Classical spins with compass terms on the simple cubic lattice, with J₁, K₁ and J₂

The infinite simple cubic lattice consists of the integer points (x, y, z), with metric R² = x² + y² + z². Each site has a classical unit vector S in three dimensions, and each pair of class 1 has the energy J₁ S·S′ + K₁(n·S)(n·S′) and each pair of class 2 has the energy J₂ S·S′. For the separation (x, y, z) from S to S′, n is the shortest integer vector along it.

class | R² | example | pairs per site
1 | 1 | (0,0,0) to (1,0,0) | 3
2 | 2 | (0,0,0) to (1,1,0) | 6

Bound the ground-state energy per site, E₀, for (J₁, K₁, J₂) = (−5, 1, −2), (2, 1, 1), (−2, 6, −1) and (1, 2, −1).

Lower bounds given as decimals are rounded down. Gaps come from the printed bounds.

The Luttinger–Tisza method relaxes |S| = 1 on every site to ⟨|S|²⟩ = 1 on average. The energy is then a quadratic form in Fourier modes, so E₀ ≥ min λ(k), where λ is the lowest eigenvalue of Λ = ½ Σ M e^(ik·r), summed over the separations r, with M the matrix of a bond S·MS′. Here k·r = ux + vy + wz. The nonzero upper entries are
Λ(x,x) = J₁(cos u + cos v + cos w) + K₁ cos u + 2J₂(cos u cos v + cos u cos w + cos v cos w)
Λ(y,y) = J₁(cos u + cos v + cos w) + K₁ cos v + 2J₂(cos u cos v + cos u cos w + cos v cos w)
Λ(z,z) = J₁(cos u + cos v + cos w) + K₁ cos w + 2J₂(cos u cos v + cos u cos w + cos v cos w)

Symmetric points of the zone, with some exact eigenvalues, are:
k₁ = (0°, 0°, 0°): 3J₁ + K₁ + 6J₂ (×3)
k₂ = (180°, 0°, 0°): J₁ − K₁ − 2J₂, J₁ + K₁ − 2J₂ (×2)
k₃ = (180°, 180°, 0°): −J₁ − K₁ − 2J₂ (×2), K₁ − J₁ − 2J₂
k₄ = (180°, 180°, 180°): 6J₂ − 3J₁ − K₁ (×3)

For (−5, 1, −2), the largest singular value of M is 5 in class 1 and 2 in class 2, so term by term E₀ ≥ −3·5 − 6·2 = −27.
In floating point, λ = −26, −2, 8, 2 at the symmetric points. The least found is −26, at k₁. A grid of N steps along each reciprocal period misses at most B(2π/N)²/8, where B sums bounds on Λ's second derivatives in those phases. With B = 39, the grids N = 8, 64, 8192 (refined only where needed, in interval arithmetic) each have the least λ = −26, and so prove E₀ ≥ −29.1, −26.047, −26.0001.
Parallel spins along (−1,0,0) have energies per site, coupling by coupling, of (−15, 1, −12) and E = −26. So −26.0001 ≤ E₀ ≤ −26. Relative to the size of the upper bound, the gaps were 3.8% (terms) and 0.00038% (Luttinger–Tisza, all from the grid and rounding).

For (2, 1, 1), the largest singular value of M is 3 in class 1 and 1 in class 2, so term by term E₀ ≥ −3·3 − 6·1 = −15.
Here λ = 13, −1, −5, −1 at the symmetric points. The least found is −5, at k₃. With B = 21, the grids N = 8, 64, 8192 each have the least λ = −5, and so prove E₀ ≥ −6.7, −5.026, −5.0001, in 0.3 s.
Collinear spins with periods (1,0,0), (0,1,1), (0,1,−1), pointing along [0,1,0] at (0,0,0); [0,−1,0] at (0,1,0), have energies (−2, −1, −2) and E = −5. So −5.0001 ≤ E₀ ≤ −5. The gaps were 200% (terms) and 0.0020% (Luttinger–Tisza, all from the grid and rounding).

For (−2, 6, −1), the largest singular value of M is 4 in class 1 and 1 in class 2, so term by term E₀ ≥ −3·4 − 6·1 = −18.
Here λ = −6, −6, −2, −6 at the symmetric points. The least found is −6, at k₁, k₂ and k₄. With B = 24, the grids N = 8, 64, 1024 each have the least λ = −6, and so prove E₀ ≥ −7.9, −6.029, −6.0002, in 8 s.
Parallel spins along (−1,0,0) have energies (−6, 6, −6) and E = −6. So −6.0002 ≤ E₀ ≤ −6. The gaps were 200% (terms) and 0.0033% (Luttinger–Tisza, all from the grid and rounding).

For (1, 2, −1), the largest singular value of M is 3 in class 1 and 1 in class 2, so term by term E₀ ≥ −3·3 − 6·1 = −15.
Here λ = −1, 1, −1, −11 at the symmetric points. The least found is −11, at k₄. With B = 21, the grids N = 8, 64, 8192 each have the least λ = −11, and so prove E₀ ≥ −12.7, −11.026, −11.0001.
Collinear spins with periods (1,1,0), (1,0,1), (0,1,1), pointing along [0,1,0] at (0,0,0); [0,−1,0] at (1,0,0), have energies (−3, −2, −6) and E = −11. So −11.0001 ≤ E₀ ≤ −11. The gaps were 36% (terms) and 0.00091% (Luttinger–Tisza, all from the grid and rounding).